Entropy of multiple bonds with restricted valence on the square lattice

Each edge of the infinite square lattice has a bond order from 0 to 2, and the four orders at a vertex must sum to 4. All such assignments have weight 1. Bound κ = lim Z^(1/N), where Z sums these weights on a rectangle of N vertices, with the outgoing edges free. The entropy per vertex is ln κ.

Bounds are rounded outwards (lower ones down, upper ones up), and the gaps between them come from the printed numbers.

Let λₙ and μₙ be the growth factors of Z per row on an open strip and on a cylinder, with rows of n vertices. Building Z column by column instead uses a matrix S that is symmetric, because the weights are mirror symmetric. Rayleigh's principle for S, with half of a strip as trial vector, gives κ^(n−m) ≥ λₙ/λₘ for even m < n, and tr Sⁿ gives κⁿ ≤ μₙ for even n (Calkin–Wilf).

Each growth factor is the top eigenvalue of a transfer matrix T, in which a row stands for the n edges that lead to the next. Rows equivalent under spatial symmetry or exchanging 0 with 2 form one class, as do those joined by a slash, which continue alike. Entry (i, j) sums the weights of all rows of class j that can follow one of class i. Rows that are forbidden, or that nothing can follow, are left out.

With no vertices a row is one free edge, so λ₀ = 3.
Strip of 1, on 0, 1: T = [4 2; 4 3], so λ₁ = (7 + √33)/2 ≈ 6.3723.
Strip of 2, on 00, 01, 02, 11: T = [4 6 2 2; 3 7 2 2; 2 4 3 1; 4 8 2 3] has the characteristic factor x³ − 16x² + 31x − 10, so λ₂ ≈ 13.807.
Cylinder of 2, joined both ways round, on 00, 01, 02, 11: T = [4 0 0 2; 0 5 0 0; 0 0 3 0; 4 0 0 3] has the characteristic factor x² − 7x + 4, so μ₂ = (7 + √33)/2 ≈ 6.3723.
Strip of 3, on 000, 001, 002, 010, 011, 012, 020, 021, 101, 111: T = [4 6 4 2 6 2 1 2 2 2; 3 7 4 2 6 3 0 3 3 2; 2 4 5 1 4 2 1 3 2 1; 2 4 2 3 4 2 2 4 2 1; 3 6 4 2 7 3 1 3 3 2; 2 6 4 2 6 4 0 2 2 2; 1 0 2 2 2 0 3 4 1 0; 1 3 3 2 3 1 2 5 2 1; 2 6 4 2 6 2 1 4 4 2; 4 8 4 2 8 4 0 4 4 3] maps (41, 45, 32, 32, 45, 41, 15, 27, 43, 56) to (1245, 1345, 954, 964, 1360, 1230, 455, 819, 1303, 1688), so 954/32 ≤ λ₃ ≤ 1245/41. Numerically, λ₃ ≈ 30.111.
Cylinder of 3, on 000/011, 001, 002, 012, 111: T = [8 0 3 0 0; 0 5 0 4 1; 4 0 3 0 0; 0 4 0 3 1; 0 6 0 6 1] has the characteristic factor x² − 11x + 12, so μ₃ = (11 + √73)/2 ≈ 9.7720.
Cylinder of 4, on 0000, 0001, 0002, 0011, 0012, 0022, 0101, 0102, 0111, 0112, 0121, 0202, 1111: T = [4 0 0 12 0 4 0 0 0 0 4 0 2; 0 7 0 0 10 0 0 0 7 0 0 0 0; 0 0 6 0 0 0 3 0 0 6 0 0 0; 3 0 0 13 0 4 0 0 0 0 6 0 2; 0 5 0 0 10 0 0 0 6 0 0 0 0; 2 0 0 8 0 5 0 0 0 0 4 0 1; 0 0 6 0 0 0 5 0 0 8 0 0 0; 0 0 0 0 0 0 0 9 0 0 0 0 0; 0 7 0 0 12 0 0 0 9 0 0 0 0; 0 0 6 0 0 0 4 0 0 8 0 0 0; 2 0 0 12 0 4 0 0 0 0 6 0 2; 0 0 0 0 0 0 0 0 0 0 0 3 0; 4 0 0 16 0 4 0 0 0 0 8 0 3] has the characteristic factor x⁴ − 29x³ + 63x² + 9x − 12, so μ₄ ≈ 26.621.

Each eigenvalue lies between a Rayleigh quotient and the largest ratio (Tv)ᵢ/vᵢ of a positive vector (Collatz–Wielandt), and what follows uses those enclosures unrounded, or the exact values. The table skips some odd n, takes the best m, and gives the least gap so far in ln κ over the entropy, Δ ≈ 0.79 per vertex.
n | m | κ ≥ | κ ≤ | gap/Δ | time
1 | 0 | 2.1240 | – | – | <0.01 s
2 | 0 | 2.1453 | 2.5244 | 21% | <0.01 s
3 | 2 | 2.1808 | – | 19% | <0.01 s
4 | 2 | 2.1840 | 2.2715 | 5.0% | <0.01 s
5 | 4 | 2.1907 | – | 4.6% | <0.01 s
6 | 4 | 2.1918 | 2.2307 | 2.2% | 0.01 s
8 | 6 | 2.1947 | 2.2167 | 1.3% | 0.1 s
10 | 8 | 2.1960 | 2.2103 | 0.82% | 1 s
12 | 10 | 2.1968 | 2.2068 | 0.57% | 17 s

Parity matters here: μ₃^(1/3) = 2.138 is below κ. The trial vector may also weight the states 0, 1, 2 along each side of the strip: (4, 5, 4) lifts √(λ₂/λ₀) from 2.1453 to 2.1579, and (1, 4, 1) lifts √(λ₄/λ₂) from 2.1840 to 2.1936.

Altogether 0.7870 ≤ ln κ ≤ 0.7916. With activities exp(∓0.2/2) for state 1, μ₁₂ gives κ ≤ 2.0333 and κ ≤ 2.4128. By convexity, with κ ≥ 2.1968, its share ρ of the edges obeys 0.386 ≤ ρ ≤ 0.469.